Lattice gas on the square-octagon lattice, with V₁, V₂, V₃ and W

The infinite square-octagon lattice consists of the integer points (x, y) with exactly one coordinate divisible by 3, with metric R² = x² + y². Each site has an occupation n = 0 or 1, and H = Σ V nᵢnⱼ + Σ W nᵢnⱼnₖ, counting each pair once, with couplings labelled by symmetry class. W acts on every image of the right triangle (−1,0), (1,0), (0,1) (1 per site).

class | R² | example | pairs per site
1 | 1 | (1,0) to (2,0) | 1/2
2 | 2 | (1,0) to (0,1) | 1
3 | 4 | (−1,0) to (1,0) | 1/2

Bound the least energy per site E₀ at each density θ from 0 to 1, for (V₁, V₂, V₃, W) = (6, 1, 3, −1), (3, −1, 1, 1), (10, 4, 1, −2), (−5, 1, 5, 2) and (10, 7, 9, 2).

With spatial averages θ = ⟨n⟩, P = ⟨nᵢnⱼ⟩ and T = ⟨nᵢnⱼnₖ⟩, the energy per site is E = (1/2)V₁P₁ + V₂P₂ + (1/2)V₃P₃ + WT. An inequality that holds in every state of a small cluster can be averaged over all the cluster's symmetry images. That makes it a linear constraint on these moments in any configuration, periodic or not. Below, a, b, c, … are the values on a cluster's sites, in order, and brackets give the classes of their pairs. Coexisting domains of two structures attain the chord between their points (θ, E). Kanamori's method proves a chord to be E₀ by writing E minus the chord as a sum of nonnegative terms.

For (6, 1, 3, −1), E = 3P₁ + P₂ + (3/2)P₃ − T. A search of periodic cells suggests these structures, with moments (θ, P₁, P₂, P₃, T):
I: the empty lattice; (0, 0, 0, 0, 0); E = 0
II: particles only where x ≡ 2 mod 3 (4-site cell); (1/4, 0, 0, 0, 0); E = 0
III: particles only where x − y ≡ 2 mod 3 (4-site cell); (1/2, 0, 1/4, 0, 0); E = 1/4
IV: the full lattice; (1, 1, 1, 1, 1); E = 9/2

On the right triangle a (−1,0), b (1,0), c (0,1) [ab in class 3; abc in T], L₁ = ⟨ab(1−c)⟩ = P₃ − T ≥ 0.
Chord I–II is exact, as E = L₁ + 3P₁ + P₂ + (1/2)P₃ ≥ 0.
On the square a (0,−1), b (−1,0), c (1,0), d (0,1) [ab, ac, bd, cd in class 2; ad, bc in 3], the integer N = a+b+c+d has ⟨N⟩ = 4θ and ⟨N²⟩ = 4θ + 8P₂ + 4P₃, so (N−1)(N−2) ≥ 0 gives L₂ = 1 − 4θ + 4P₂ + 2P₃ ≥ 0.
Chord II–III is exact, as E − (θ − 1/4) = L₁ + (1/4)L₂ + 3P₁ ≥ 0.
On (−1,0), (1,0) [in class 3], L₃ = ⟨(1−a)(1−b)⟩ = 1 − 2θ + P₃ ≥ 0.
On (1,0), (2,0) [in class 1], L₄ = ⟨(1−a)(1−b)⟩ = 1 − 2θ + P₁ ≥ 0.
On (−1,0), (1,0), (0,1) [ac, bc in 2; ab in 3; abc in T], L₅ = ⟨(1−a)(1−b)(1−c)⟩ = 1 − 3θ + 2P₂ + P₃ − T ≥ 0.
Chord III–IV is exact, as E − ((17/2)θ − 4) = (1/2)L₁ + (1/2)L₃ + 3L₄ + (1/2)L₅ ≥ 0.

So at chemical potential μ the ground state has θ = 1/4 for 0 < μ < 1 and θ = 1/2 for 1 < μ < 17/2. A linear program at fixed θ also bounds E₀, starting from the range that the one-site moment leaves each term alone (Fréchet's inequalities). The table gives its bound at the θ of II and III as larger clusters are admitted, and the worst gap there, relative to the 1 by which III beats a random arrangement with the same θ, which has E = 5/4.

θ | 1/4 | 1/2 | gap
each term alone (Fréchet) | −1/4 | −1/2 | 75%
plus L on ≤ 3 sites | 0 | 1/4 | 0
plus L on ≤ 4 sites | 0 | 1/4 | 0

For (3, −1, 1, 1), E = (3/2)P₁ − P₂ + (1/2)P₃ + T. The candidates are:
I: θ = 0, E = 0
III: θ = 1/2, E = −1/4
V: vacancies only where x ≡ 2 mod 3 (4-site cell); (3/4, 1/2, 1/2, 1/2, 1/4); E = 3/4
IV: θ = 1, E = 2

On (−1,0), (1,0), (0,1) [ac, bc in class 2; abc in T], L₆ = ⟨c(1−a)(1−b)⟩ = θ − 2P₂ + T ≥ 0.
Chord I–III is exact, as E + (1/2)θ = (1/2)L₆ + (3/2)P₁ + (1/2)P₃ + (1/2)T ≥ 0.
On the sites of L₂, N = a+b+c+d has ⟨N⟩ = 4θ and ⟨N²⟩ = 4θ + 8P₂ + 4P₃, so (N−2)(N−3) ≥ 0 gives L₇ = 3 − 8θ + 4P₂ + 2P₃ ≥ 0.
Chord III–V is exact, as E − (4θ − 9/4) = (3/2)L₄ + L₆ + (1/4)L₇ ≥ 0.
On (1,0), (0,1) [in class 2], L₈ = ⟨(1−a)(1−b)⟩ = 1 − 2θ + P₂ ≥ 0.
Chord V–IV is exact, as E − (5θ − 3) = (1/2)L₃ + (3/2)L₄ + L₆ + L₈ ≥ 0.
So θ = 1/2 for −1/2 < μ < 4 and θ = 3/4 for 4 < μ < 5. At θ = 1/2 the linear program's bound, with Fréchet's inequalities always kept, drops from −1/4 to −1/2 without L₆. No other single L matters there.

For (10, 4, 1, −2), E = 5P₁ + 4P₂ + (1/2)P₃ − 2T. The candidates are:
I: θ = 0, E = 0
II: θ = 1/4, E = 0
VI: particles only where 3x + y ≡ 0, 1, 5 mod 6 (8-site cell); (1/2, 0, 0, 1/2, 0); E = 1/4
IV: θ = 1, E = 15/2

On the sites of L₆, ⟨ac(1−b) + bc(1−a)⟩ = 2P₂ − 2T, so L₉ = P₂ − T ≥ 0.
Chord I–II is exact, as E = (1/2)L₁ + (3/2)L₉ + 5P₁ + (5/2)P₂ ≥ 0.
Chord II–VI is exact, as E − (θ − 1/4) = (1/4)L₂ + 2L₉ + 5P₁ + P₂ ≥ 0.
Chord VI–IV is exact, as E − ((29/2)θ − 7) = 5L₄ + (1/2)L₅ + (3/2)L₈ + (3/2)L₉ ≥ 0.
So θ = 1/4 for 0 < μ < 1 and θ = 1/2 for 1 < μ < 29/2.

For (−5, 1, 5, 2), E = −(5/2)P₁ + P₂ + (5/2)P₃ + 2T. The candidates are:
I: θ = 0, E = 0
VII: particles only where x + 3y ≡ 1, 2 mod 6 (8-site cell); (1/4, 1/4, 0, 0, 0); E = −5/8
VIII: particles only where x + y ≡ 1, 2 mod 6 (8-site cell); (1/2, 1/2, 1/4, 0, 0); E = −1
IX: vacancies only where x + 3y ≡ 1, 2 mod 6 (8-site cell); (3/4, 3/4, 1/2, 1/2, 1/4); E = 3/8
IV: θ = 1, E = 3

On the sites of L₄, L₁₀ = ⟨b(1−a)⟩ = θ − P₁ ≥ 0.
Chord I–VII is exact, as E + (5/2)θ = (5/2)L₁₀ + P₂ + (5/2)P₃ + 2T ≥ 0.
Chord VII–VIII is exact, as E − (−(3/2)θ − 1/4) = (1/4)L₂ + (5/2)L₁₀ + 2P₃ + 2T ≥ 0.
Chord VIII–IX is exact, as E − ((11/2)θ − 15/4) = 2L₆ + (5/4)L₇ + (5/2)L₁₀ ≥ 0.
Chord IX–IV is exact, as E − ((21/2)θ − 15/2) = (5/2)L₃ + 2L₆ + 5L₈ + (5/2)L₁₀ ≥ 0.
So θ = 1/4 for −5/2 < μ < −3/2, θ = 1/2 for −3/2 < μ < 11/2 and θ = 3/4 for 11/2 < μ < 21/2.

For (10, 7, 9, 2), E = 5P₁ + 7P₂ + (9/2)P₃ + 2T. The candidates are:
I: θ = 0, E = 0
II: θ = 1/4, E = 0
III: θ = 1/2, E = 7/4
V: θ = 3/4, E = 35/4
IV: θ = 1, E = 37/2

Chord I–II is exact, as E = 5P₁ + 7P₂ + (9/2)P₃ + 2T ≥ 0.
Chord II–III is exact, as E − (7θ − 7/4) = (7/4)L₂ + 5P₁ + P₃ + 2T ≥ 0.
On the square a (0,−1), b (−1,0), c (1,0), d (0,1), add these lines, whose means follow the arrows:
  a + b + c + d → 4θ
  −2(ab + ac + bd + cd) → −8P₂
  −2(ad + bc) → −4P₃
  3(abc + abd + acd + bcd) → 12T
Over 2⁴ states the least sum is 0, so L₁₁ = θ − 2P₂ − P₃ + 3T ≥ 0.
Chord III–V is exact, as E − (28θ − 49/4) = 5L₄ + L₆ + (29/12)L₇ + (1/3)L₁₁ ≥ 0.
Chord V–IV is exact, as E − (39θ − 41/2) = (9/2)L₃ + 5L₄ + 2L₆ + 11L₈ ≥ 0.
So θ = 1/4 for 0 < μ < 7, θ = 1/2 for 7 < μ < 28 and θ = 3/4 for 28 < μ < 39.

The searches whose results were kept took 0.05 s, with candidate clusters and inequalities already listed.